Two bosons on a ring with a barrier

Two bosons (ħ = m = 1) move in the continuum on a ring of circumference 16, with −8 ≤ x ≤ 8, in the potential v(x) = 0.5χ[−0.5, 0.5], where χ is 1 on its interval and 0 elsewhere. They have the Gaussian repulsion w(r) = 0.5 exp(−r²) along the chord r = (16/π)|sin(πΔx/16)|. E is the lowest level without flux. What does a flux Φ of half a quantum do?

Bounds, including those on one-particle levels, are rounded outwards (lower ones down, upper ones up). Tabulated gaps come from the printed numbers.

The lowest one-particle levels are:
Φ | orbital | free wavenumber | energy to first order in v | certified at least
0 | 1 | 0 | 0 + 0.0313 | 0.0133
0 | 2, 3 | ±(1/8)π | 0.0771 + 0.0313 ± 0.0305 | 0.0778, 0.1253
0 | 4, 5 | ±(1/4)π | 0.3084 + 0.0313 ± 0.0281 | 0.3112, 0.3678
½ | 1, 2 | ±(1/16)π | 0.0193 + 0.0313 ± 0.0310 | 0.0194, 0.0542
Dropping w gives E ≥ 2 × 0.0133 = 0.0266.

A preliminary trial state gives E ≤ 0.07. Bazley's inequality w ≥ P[P(w + c)⁻¹P]⁻¹P − c holds for any projection P and shift c > 0. If P keeps the orbital products with energy under the cutoff 0.07 + c, all others stay at or above 0.07, and a finite matrix gives the bound. For the orbitals (1,1) alone, ⟨w⟩ ≈ 0.070 would become 1/15.54 − 0.05 ≈ 0.014 at c = 0.05. The cutoff 0.12 keeps (1,1) and (1,2), where 1/(w + 0.05) ≈ [[15.538, 0], [0, 12.913]]. From unrounded entries and orbital energies, H becomes [[0.04097, 0], [0, 0.11859]], which gives 0.040. The best trial state's main configurations in the first eight orbitals have these uncertified weights.
orbitals | energy | in that matrix's lowest state | in the best trial state
(1,1) | 2 × 0.0133 = 0.0266 | 1.0000 | 0.8749
(2,2) | 2 × 0.0778 = 0.1556 | left out | 0.0740
(1,3) | 0.0133 + 0.1253 = 0.1386 | left out | 0.0320
(3,3) | 2 × 0.1253 = 0.2506 | left out | 0.0144
(4,4) | 2 × 0.3112 = 0.6224 | left out | 0.0016
(2,4) | 0.0778 + 0.3112 = 0.3890 | left out | 0.0011
(5,5) | 2 × 0.3678 = 0.7356 | left out | 0.0009
all others | – | under 0.0005 | 0.0011

Rayleigh–Ritz gives upper bounds, and gaps are relative to w's effect, 0.0349.
c | cutoff | states | lower | upper | gap | time
0.05 | 0.12 | 2 | 0.040 | 0.097 | 163% | 30 ms
0.3 | 0.37 | 7 | 0.0573 | 0.0649 | 22% | 30 ms
1 | 1.07 | 24 | 0.0609 | 0.0624 | 4.3% | 40 ms
3 | 3.07 | 65 | 0.061516 | 0.061606 | 0.26% | 40 ms
10 | 10.07 | 213 | 0.0615398 | 0.0615417 | 0.0054% | 80 ms
So 0.0615398 ≤ E ≤ 0.0615417. Even without w, the enclosures of the orbital energies would leave a gap of 1.2×10⁻⁶. The trial state has ⟨w⟩ ≈ 0.0155 and largest natural occupations 1.806, 0.150, 0.038, 0.003.

The same method encloses the other state.
state | bound without w | main orbitals and weight | lower | upper | minus E
lowest level at Φ = ½ | 0.0388 | (1,1), 78% | 0.0790806 | 0.0790815 | [0.0175389, 0.0175417]
The flux raises the ground state by between 0.0175389 and 0.0175417.

Other repulsions give:
w | ground state at Φ = 0 | at Φ = ½ | shift
0.05 exp(−r²) | [0.03308, 0.03309] | [0.04661, 0.04662] | [0.01352, 0.01354]
0.125 exp(−r²) | [0.04098, 0.04099] | [0.05599, 0.05600] | [0.01500, 0.01502]
0.25 exp(−r²) | [0.05051, 0.05052] | [0.06704, 0.06705] | [0.01652, 0.01654]
0.75 exp(−r²) | [0.06743, 0.06745] | [0.08508, 0.08509] | [0.01763, 0.01766]